Handy–Bessis bounds for the well cosh 4x + 5 cosh 3x − 5 cosh 2x + 0.5 cosh x

A particle on the whole line has H = p² + V, with V = cosh 4x + 5 cosh 3x − 5 cosh 2x + 0.5 cosh x and ħ = 2m = 1. Bound the lowest level, E₀.

Bounds, including derived ones, are rounded outwards (lower ones down, upper ones up). Widths come from the printed numbers.

In z = eˣ the potential is 0.5z⁴ + 2.5z³ − 2.5z² + 0.25z + 0.25z⁻¹ − 2.5z⁻² + 2.5z⁻³ + 0.5z⁻⁴, and a prime is d/dx = z d/dz. The lowest state has no node, so μₜ = ∫zᵗψ dx are the moments of a positive measure. For a test function h, (H − E)h = R with
  R = −h″ + (0.5z⁴ + 2.5z³ − 2.5z² + 0.25z + 0.25z⁻¹ − 2.5z⁻² + 2.5z⁻³ + 0.5z⁻⁴ − E)h.
At E = E₀, ∫Rψ dx = 0. Taking h = zᵗ for any integer t gives
  0.5μₜ₊₄ + 2.5μₜ₊₃ − 2.5μₜ₊₂ + 0.25μₜ₊₁ − [t² + E]μₜ + 0.25μₜ₋₁ − 2.5μₜ₋₂ + 2.5μₜ₋₃ + 0.5μₜ₋₄ = 0
With μ₀ = 1 and μ₋ₜ = μₜ, in terms of E, μ₁, μ₂ and μ₃,
  μ₄ = E − 0.5μ₁ + 5μ₂ − 5μ₃
  μ₅ = −0.5 − 5E + 9.5μ₁ + 2Eμ₁ − 30.5μ₂ + 29μ₃
  μ₆ = 7.5 + 30E − 55.5μ₁ − 10Eμ₁ + 184.5μ₂ + 2Eμ₂ − 170.5μ₃
  μ₇ = −45 − 175.5E + 329.25μ₁ + 60Eμ₁ − 1078μ₂ − 10Eμ₂ + 1018μ₃ + 2Eμ₃
  μ₈ = 261.75 + 1062E + 2E² − 1949.5μ₁ − 352Eμ₁ + 6492.75μ₂ + 70Eμ₂ − 6117.5μ₃ − 20Eμ₃

Their Hankel matrix must be positive, also when weighted by z. Where that fails, some h has R > 0, which the integral above forbids at E₀. At E = 4.5,
  h = z² − 6z + 11.28 − 6z⁻¹ + z⁻²
  h″ = 4z² − 6z − 6z⁻¹ + 4z⁻²
  R = 0.5z⁶ − 0.5z⁵ − 11.86z⁴ + 40.45z³ − 52.7z² + 53.57z − 58.76 + 53.57z⁻¹ − 52.7z⁻² + 40.45z⁻³ − 11.86z⁻⁴ − 0.5z⁻⁵ + 0.5z⁻⁶
R is positive for z > 0, with minimum 0.16 at z ≈ 1.00. As h > 0 too, the local energy E + R/h exceeds E, and E₀ > 4.5 (Barta).
At E = 6.6,
  h = z⁴ − 12z³ + 59z² − 150.1z + 206.58 − 150.1z⁻¹ + 59z⁻² − 12z⁻³ + z⁻⁴
  h″ = 16z⁴ − 108z³ + 236z² − 150.1z − 150.1z⁻¹ + 236z⁻² − 108z⁻³ + 16z⁻⁴
  R = 0.5z⁸ − 3.5z⁷ − 3z⁶ + 102.7z⁵ − 445.06z⁴ + 1018.85z³ − 1530.625z² + 1756.405z − 1792.478 + 1756.405z⁻¹ − 1530.625z⁻² + 1018.85z⁻³ − 445.06z⁻⁴ + 102.7z⁻⁵ − 3z⁻⁶ − 3.5z⁻⁷ + 0.5z⁻⁸
R is positive for z > 0, with minimum 0.029 at z ≈ 0.566 and 1.77. Also h > 0, so E₀ > 6.6.
At E = 8,
  h = z³ − 9z² + 30.3z − 45.8 + 30.3z⁻¹ − 9z⁻² + z⁻³
  h″ = 9z³ − 36z² + 30.3z + 30.3z⁻¹ − 36z⁻² + 9z⁻³
  R = 0.5z⁷ − 2z⁶ − 9.85z⁵ + 75.6z⁴ − 194.35z³ + 301.575z² − 386.65z + 431.55 − 386.65z⁻¹ + 301.575z⁻² − 194.35z⁻³ + 75.6z⁻⁴ − 9.85z⁻⁵ − 2z⁻⁶ + 0.5z⁻⁷
R is positive for z > 0, with minimum 0.043 at z ≈ 0.658 and 1.52. Here h changes sign at z ≈ 0.436 and 2.30. Kept only where h < 0, so that hR < 0, the test function is a trial state of energy below E, so E₀ < 8.
At E = 6.84,
  h = z⁵ − 16z⁴ + 109.3z³ − 410.5z² + 910.3z − 1196.072 + 910.3z⁻¹ − 410.5z⁻² + 109.3z⁻³ − 16z⁻⁴ + z⁻⁵
  h″ = 25z⁵ − 256z⁴ + 983.7z³ − 1642z² + 910.3z + 910.3z⁻¹ − 1642z⁻² + 983.7z⁻³ − 256z⁻⁴ + 25z⁻⁵
  R = 0.5z⁹ − 5.5z⁸ + 12.15z⁷ + 108.25z⁶ − 880.19z⁵ + 3096.979z⁴ − 6651.217z³ + 9807.9z² − 11098.495z + 11219.28248 − 11098.495z⁻¹ + 9807.9z⁻² − 6651.217z⁻³ + 3096.979z⁻⁴ − 880.19z⁻⁵ + 108.25z⁻⁶ + 12.15z⁻⁷ − 5.5z⁻⁸ + 0.5z⁻⁹
R is positive for z > 0, with minimum 0.034 at z ≈ 0.807 and 1.24. Here h changes sign at z ≈ 0.347 and 2.88, so E₀ < 6.84.
The table has the best bounds found as more moments are used, each with an exactly checked h. Diagonalization guides the search for E. The interval's width is relative to the first excitation energy, E₁ − E₀ ≈ 11.8.

moments | matrix size | E₀ | width | seconds
z⁻⁴ to z⁴ | 5 | ≥ 1.4 | — | 0.01
z⁻⁵ to z⁵ | 6 | ≥ 1.4 | — | 0.02
z⁻⁶ to z⁶ | 7 | ≥ 5.1 | — | 0.02
z⁻⁷ to z⁷ | 8 | [5.1, 7.8] | 0.23 | 0.03
z⁻⁸ to z⁸ | 9 | [6.65, 7.8] | 0.097 | 0.03
z⁻¹⁰ to z¹⁰ | 11 | [6.8056, 6.830] | 0.0021 | 0.07
z⁻¹² to z¹² | 13 | [6.8061, 6.8097] | 3.1×10⁻⁴ | 0.07
z⁻¹⁴ to z¹⁴ | 15 | [6.80860, 6.808783] | 1.6×10⁻⁵ | 0.1
z⁻¹⁶ to z¹⁶ | 17 | [6.8087644, 6.808782] | 1.5×10⁻⁶ | 0.2

With moments from z⁻⁸ to z⁸: without the matrix weighted by z, only E₀ ≥ 0.4 is found.

Let E* be the lowest level for V = cosh 4x + 5 cosh 3x − 2.5 cosh 2x + 0.5 cosh x. With test functions h,
  R = −h″ + (0.5z⁴ + 2.5z³ − 1.25z² + 0.25z + 0.25z⁻¹ − 1.25z⁻² + 2.5z⁻³ + 0.5z⁻⁴ − E)h
  0.5μₜ₊₄ + 2.5μₜ₊₃ − 1.25μₜ₊₂ + 0.25μₜ₊₁ − [t² + E]μₜ + 0.25μₜ₋₁ − 1.25μₜ₋₂ + 2.5μₜ₋₃ + 0.5μₜ₋₄ = 0
  μ₄ = E − 0.5μ₁ + 2.5μ₂ − 5μ₃
  μ₅ = −0.5 − 5E + 7μ₁ + 2Eμ₁ − 18μ₂ + 26.5μ₃
  μ₆ = 5 + 27.5E − 41.75μ₁ − 10Eμ₁ + 103.25μ₂ + 2Eμ₂ − 145.5μ₃
At E = 9.4,
  h = z⁴ − 12z³ + 58.7z² − 148.3z + 203.2 − 148.3z⁻¹ + 58.7z⁻² − 12z⁻³ + z⁻⁴
  h″ = 16z⁴ − 108z³ + 234.8z² − 148.3z − 148.3z⁻¹ + 234.8z⁻² − 108z⁻³ + 16z⁻⁴
  R = 0.5z⁸ − 3.5z⁷ − 1.9z⁶ + 87.85z⁵ − 370.925z⁴ + 854.95z³ − 1423.305z² + 1951.42z − 2189.98 + 1951.42z⁻¹ − 1423.305z⁻² + 854.95z⁻³ − 370.925z⁻⁴ + 87.85z⁻⁵ − 1.9z⁻⁶ − 3.5z⁻⁷ + 0.5z⁻⁸
R is positive for z > 0, with minimum 0.12 at z ≈ 0.541 and 1.85. Also h > 0, so E* > 9.4.
At E = 9.82,
  h = z⁵ − 16z⁴ + 108.4z³ − 401.8z² + 879.2z − 1147.328 + 879.2z⁻¹ − 401.8z⁻² + 108.4z⁻³ − 16z⁻⁴ + z⁻⁵
  h″ = 25z⁵ − 256z⁴ + 975.6z³ − 1607.2z² + 879.2z + 879.2z⁻¹ − 1607.2z⁻² + 975.6z⁻³ − 256z⁻⁴ + 25z⁻⁵
  R = 0.5z⁹ − 5.5z⁸ + 12.95z⁷ + 90.35z⁶ − 739.22z⁵ + 2567.056z⁴ − 5673.508z³ + 9253.536z² − 12124.526z + 13236.86096 − 12124.526z⁻¹ + 9253.536z⁻² − 5673.508z⁻³ + 2567.056z⁻⁴ − 739.22z⁻⁵ + 90.35z⁻⁶ + 12.95z⁻⁷ − 5.5z⁻⁸ + 0.5z⁻⁹
R is positive for z > 0, with minimum 0.027 at z ≈ 0.781 and 1.28. Here h changes sign at z ≈ 0.358 and 2.79, so E* < 9.82.
Moments from z⁻¹⁶ to z¹⁶ put E* in [9.7493670, 9.7493730], and E* − E₀ in [2.9405850, 2.9406086].